The order of the low levels of BeHeH⁵⁺ (equilateral triangle, R = 1 bohr)

Two electrons move in the continuum around fixed nuclei: Be, He and H form an equilateral triangle of side R, where R = 1. In atomic units Ĥ = h₁ + h₂ + 1/r₁₂, with h = −∇²/2 − 4/r_Be − 2/r_He − 1/r_H. Energies omit the nuclear repulsion, 2/1 + 4/1 + 8/1 = 14. The point group is Cs, with Be at (0.38, 0, 0), He at (−0.57, 0.33, 0) and H at (−0.38, −0.65, 0). Levels are numbered 1¹A′, 2¹A′, … in each sector. How much of their order can be proved?

Bounds are rounded outwards (lower ones down, upper ones up). Gaps come from the printed numbers.

The states of h below −1.14 are counted by the eigenvalues above 1 of its Birman–Schwinger kernel. Expanding that in 1950 Sturmians, with a bound on the rest, shows that eigenvalue number 31 is at most 0.964, so there are only 30: 20×a′ + 10×a″. Gaussian orbitals |i⟩ approximate those, and 6×a′ + 3×a″ more allow for correlation. Bounds on their residuals prove h ≥ Σ eᵢ|i⟩⟨i| − 1.14(1 − P), where P projects on all 39. These are the main ones used below, with their radius about the centre of charge, their mean inverse distance from each kind of centre (which shows where they sit) and their e:

orbital | √⟨r²⟩ | ⟨1/r_Be⟩ | ⟨1/r_He⟩ | ⟨1/r_H⟩ | e
1a′ | 0.548 | 3.93 | 1.07 | 1.04 | −11.083
2a′ | 0.850 | 1.33 | 2.24 | 1.16 | −6.449
3a′ | 1.03 | 1.15 | 1.04 | 1.50 | −4.903
1a″ | 1.09 | 1.17 | 0.93 | 0.88 | −4.444
4a′ | 1.5 | 1.14 | 0.67 | 0.67 | −3.813
5a′ | 1.4 | 0.95 | 1.03 | 0.83 | −3.072

Without repulsion a configuration has its bare energy, the sum of its e. A state with an electron outside P is only known to lie above −11.083 − 1.14 = −12.223, a ceiling on every bound from these orbitals. Bazley's projection restores part of the repulsion: by Cauchy–Schwarz, 1/r₁₂ is at least the operator that is (Q r₁₂ Q)⁻¹ on a set Q of configurations and 0 elsewhere, so that replacement lowers every level. Here Q holds all 1521 products, and the true Ĥ in the same space gives upper bounds (23 s). Each gap is relative to the level's distance below the one-electron ion at −11.076.

level | leading configuration (uncertified) | its bare energy | lower | upper | gap
1¹A′ | (1a′)² 97% | −11.083 − 11.083 = −22.166 | −20.067 | −19.858 | 2.4%
1³A′ | 1a′ 2a′ over 99% | −11.083 − 6.449 = −17.532 | −16.543 | −16.516 | 0.50%
2¹A′ | 1a′ 2a′ 96% | −11.083 − 6.449 = −17.532 | −16.303 | −16.207 | 1.9%
2³A′ | 1a′ 3a′ 98% | −11.083 − 4.903 = −15.986 | −15.014 | −14.983 | 0.79%
3¹A′ | 1a′ 3a′ 97% | −11.083 − 4.903 = −15.986 | −14.902 | −14.844 | 1.5%
1³A″ | 1a′ 1a″ 98% | −11.083 − 4.444 = −15.527 | −14.554 | −14.528 | 0.75%
1¹A″ | 1a′ 1a″ 96% | −11.083 − 4.444 = −15.527 | −14.447 | −14.394 | 1.6%
3³A′ | 1a′ 4a′ 97% | −11.083 − 3.813 = −14.896 | −14.056 | −14.033 | 0.78%
4¹A′ | 1a′ 4a′ 93% | −11.083 − 3.813 = −14.896 | −13.956 | −13.896 | 2.1%
4³A′ | 1a′ 5a′ 75% | −11.083 − 3.072 = −14.155 | −13.386 | −13.343 | 1.9%

The same calculation puts every other level at −13.339 or above, so exactly 5·1 + 5·3 = 20 states lie lower, counting each level's spin and spatial degeneracy. The proved order is 1¹A′ < 1³A′ < 2¹A′ < 2³A′ < 3¹A′ < 1³A″ < 1¹A″ < 3³A′ < 4¹A′ < 4³A′.

Separate Temple–Lehmann bounds with correlated Gaussians narrow 1¹A′ to [−19.8709126, −19.8708726], 1³A′ to [−16.518608, −16.518231], 2¹A′ to [−16.2177, −16.2163], 3¹A′ to [−14.8556, −14.8501] and 1³A″ to [−14.531506, −14.530823].

Where one configuration makes up at least half of both a triplet and a singlet of the same symmetry, the best of these enclosures test Hund's rule. The means are those of the pure configuration in each spin:

configuration | levels | ⟨r₁₂⟩ | ⟨1/r₁₂⟩ | singlet − triplet | lower level
1a′ 2a′ | 1³A′, 2¹A′ | 1.11, 1.00 | 1.03, 1.35 | [0.300531, 0.302308] | triplet
1a′ 3a′ | 2³A′, 3¹A′ | 1.14, 1.05 | 1.03, 1.22 | [0.1274, 0.1639] | triplet
1a′ 1a″ | 1³A″, 1¹A″ | 1.14, 1.05 | 1.04, 1.23 | [0.083823, 0.137506] | triplet
1a′ 4a′ | 3³A′, 4¹A′ | 1.32, 1.28 | 0.895, 1.09 | [0.077, 0.160] | triplet